Temple's bound for an excited level of H₇⁶⁺ as a piece of the face-centred cubic lattice

Nuclei 1–7, each of charge 1, are fixed at (0,0,2), (0,1,1), (0,2,2), (1,1,0), (1,1,2), (1,2,1) and (2,2,2), in units of 2/√2. An electron in ℝ³, at distances r₁, …, r₇ from them, has H = −½Δ − 1/r₁ − … − 1/r₇ in atomic units. We enclose the lowest level E that transforms like x+y under Cs, about the centroid, from a trial function's mean ⟨H⟩ and variance σ².

Bounds are rounded outwards (lower ones down, upper ones up), and gaps come from the printed numbers. Each basis's ⟨H⟩ and Eckart's numerator are rounded up, and ρ and Eckart's denominator down.

The point group Cs makes the sites within {1,7} and {2,6} equivalent. The distances, which the sums use unrounded, are
site | to 1 | to 2 | to 3 | to 4 | to 5 | to 6 | to 7 | others' charge/distance, summed
1 | 0 | 2 | 2.83 | 3.46 | 2 | 3.46 | 4 | 2.18
2 | 2 | 0 | 2 | 2 | 2 | 2 | 3.46 | 2.79
3 | 2.83 | 2 | 0 | 3.46 | 2 | 2 | 2.83 | 2.50
4 | 3.46 | 2 | 3.46 | 0 | 2.83 | 2 | 3.46 | 2.22
5 | 2 | 2 | 2 | 2.83 | 0 | 2 | 2 | 2.85

All trial functions below have E's symmetry. If ρ is at most the next level of that symmetry, then ⟨(H−E)(H−ρ)⟩ ≥ 0, so E ≥ ⟨H⟩ − σ²/(ρ − ⟨H⟩) once ⟨H⟩ < ρ. Birman–Schwinger with N Sturmian shells on each of the 7 sites and a bounded tail certifies these floors under the first three such levels:
N | lowest | second | third | time
2 | −4.54 | −4.46 | −3.39 | 30 ms
4 | −3.09 | −2.62 | −2.04 | 40 ms
6 | −2.98 | −2.36 | −1.95 | 0.1 s
8 | −2.97 | −2.33 | −1.94 | 0.5 s
10 | −2.958 | −2.311 | −1.935 | 2.3 s
So take ρ = −2.32.

As a first trial function u, add up
e^(−0.2rᵢ²) + 5e^(−rᵢ²) + e^(−6rᵢ²) for i = 1, and its negative for i = 7;
3e^(−0.2rᵢ²) + 10e^(−rᵢ²) + 3e^(−6rᵢ²) for i = 2, and its negative for i = 6.
With T = −½Δ and V = T − H, normalized u has ⟨T⟩ = 0.993, ⟨V⟩ = 3.825, ‖Tu‖² = 2.307, 2⟨Tu,Vu⟩ = 10.250 and ⟨V²⟩ = 16.530. So ⟨H⟩ is in [−2.832, −2.831] and σ² = ‖Hu‖² − ⟨H⟩² ≈ 2.307 − 10.250 + 16.530 − 8.018, from unrounded integrals, is at most 0.569, which gives E ≥ −2.832 − 0.569/0.511 ≥ −3.95.

Now give each site Gaussians with exponents 0.02×2.5ʲ, j = 0–32 for s, 0–16 for p, 0–7 for d and 2–5 for f, and keep their combinations of that symmetry; the interval integrals take 47 s. Temple uses the Ritz vector, and Lehmann's bound is Temple's maximized over the basis, which grows in j or in angular momentum, whichever gives the smaller σ². The split is the percentage of σ² within 0.08 of a site, from 0.08 to 0.8, and beyond 0.8 (uncertified).
basis | size | ⟨H⟩ | σ² ≤ | split | Temple | Lehmann | its gap/(−E)
s, j≤4 | 10 | −2.845 | 0.679 | 33/49/18 | −4.14 | −3.97 | 38%
s, j≤7 | 16 | −2.878 | 0.394 | 60/18/22 | −3.59 | −3.49 | 21%
s, j≤11 | 24 | −2.879 | 0.178 | 29/23/48 | −3.20 | −3.16 | 9.5%
sp, j≤11 | 132 | −2.9501 | 0.0554 | 82/6/12 | −3.039 | −3.028 | 2.6%
sp, j≤16 | 187 | −2.9501 | 0.0148 | 35/21/44 | −2.974 | −2.969 | 0.64%
spd, j≤16 | 315 | −2.95200 | 0.00493 | 93/2/5 | −2.9599 | −2.9595 | 0.25%
spd, j≤21 | 325 | −2.95200 | 0.000851 | 59/13/28 | −2.9534 | −2.9532 | 0.041%
spd, j≤26 | 335 | −2.952006 | 0.000420 | 18/26/56 | −2.95268 | −2.95254 | 0.018%
spdf, j≤26 | 427 | −2.952038 | 6.86×10⁻⁵ | 70/12/18 | −2.95215 | −2.95214 | 0.0035%
spdf, j≤32 | 439 | −2.9520380 | 2.46×10⁻⁵ | 16/32/52 | −2.952077 | −2.952071 | 0.0011%
In the last row Temple's bound is 2.46×10⁻⁵/0.632 ≈ 3.9×10⁻⁵ under ⟨H⟩, and beats the Sturmian floor −2.958.

Raising the top exponent from 46566 to 4.5×10⁶ divides σ² by 5.8 and lifts Temple's bound by 0.0065, while the unrounded ⟨H⟩ moves by 3×10⁻⁹. A missing cusp costs variance in proportion to (charge × ψ)² at the site. The best ψ has |ψ| = 0.28 at {1,7}, |ψ| = 0.45 at {2,6}, |ψ| < 0.0001 at {3}, |ψ| < 0.0001 at {4} and |ψ| < 0.0001 at {5}, which, counting every site, predicts shares of 28%, 72%, <1%, <1% and <1%; within 0.08 of the sites, the row spd, j≤16 has 28%, 72%, <1%, <1% and <1%.

Leaving out some of the 439 functions moves the two unrounded bounds as follows:
left out | ⟨H⟩ rises by | Lehmann falls by
j>11 | 3.5×10⁻⁶ | 0.064
exponents up to 0.05 | 2.9×10⁻⁸ | 2.4×10⁻⁷
p | 0.0011 | 0.016
d | 0.00073 | 0.0053
f | 3.2×10⁻⁵ | 0.00040
those on {1,7} | 0.013 | 0.013
those on {2,6} | 0.026 | 0.038
those on {3} | 0.00011 | 0.0017
those on {4} | 3.8×10⁻⁵ | 0.00055
those on {5} | 0.00033 | 0.0045

The second level's floor from N = 2, −4.46, is under E itself and can't serve as ρ. With ρ = −2.62 from N = 4, Temple's last gap would be 7.4×10⁻⁵ in place of 3.9×10⁻⁵. Lehmann's method with two levels under ρ = −1.94 gives E ≥ −2.952059. Its floor for the second level of this symmetry, with the second Ritz value, puts that level in [−2.300219, −2.300151], which is [0.651819, 0.651908] above E. By Eckart's inequality, at most (⟨H⟩ − E)/(ρ − E) ≤ 2.1×10⁻⁵/0.632 ≤ 3.4×10⁻⁵ of the last Ritz vector's squared norm lies outside the true state. Altogether −2.952059 ≤ E ≤ −2.952038.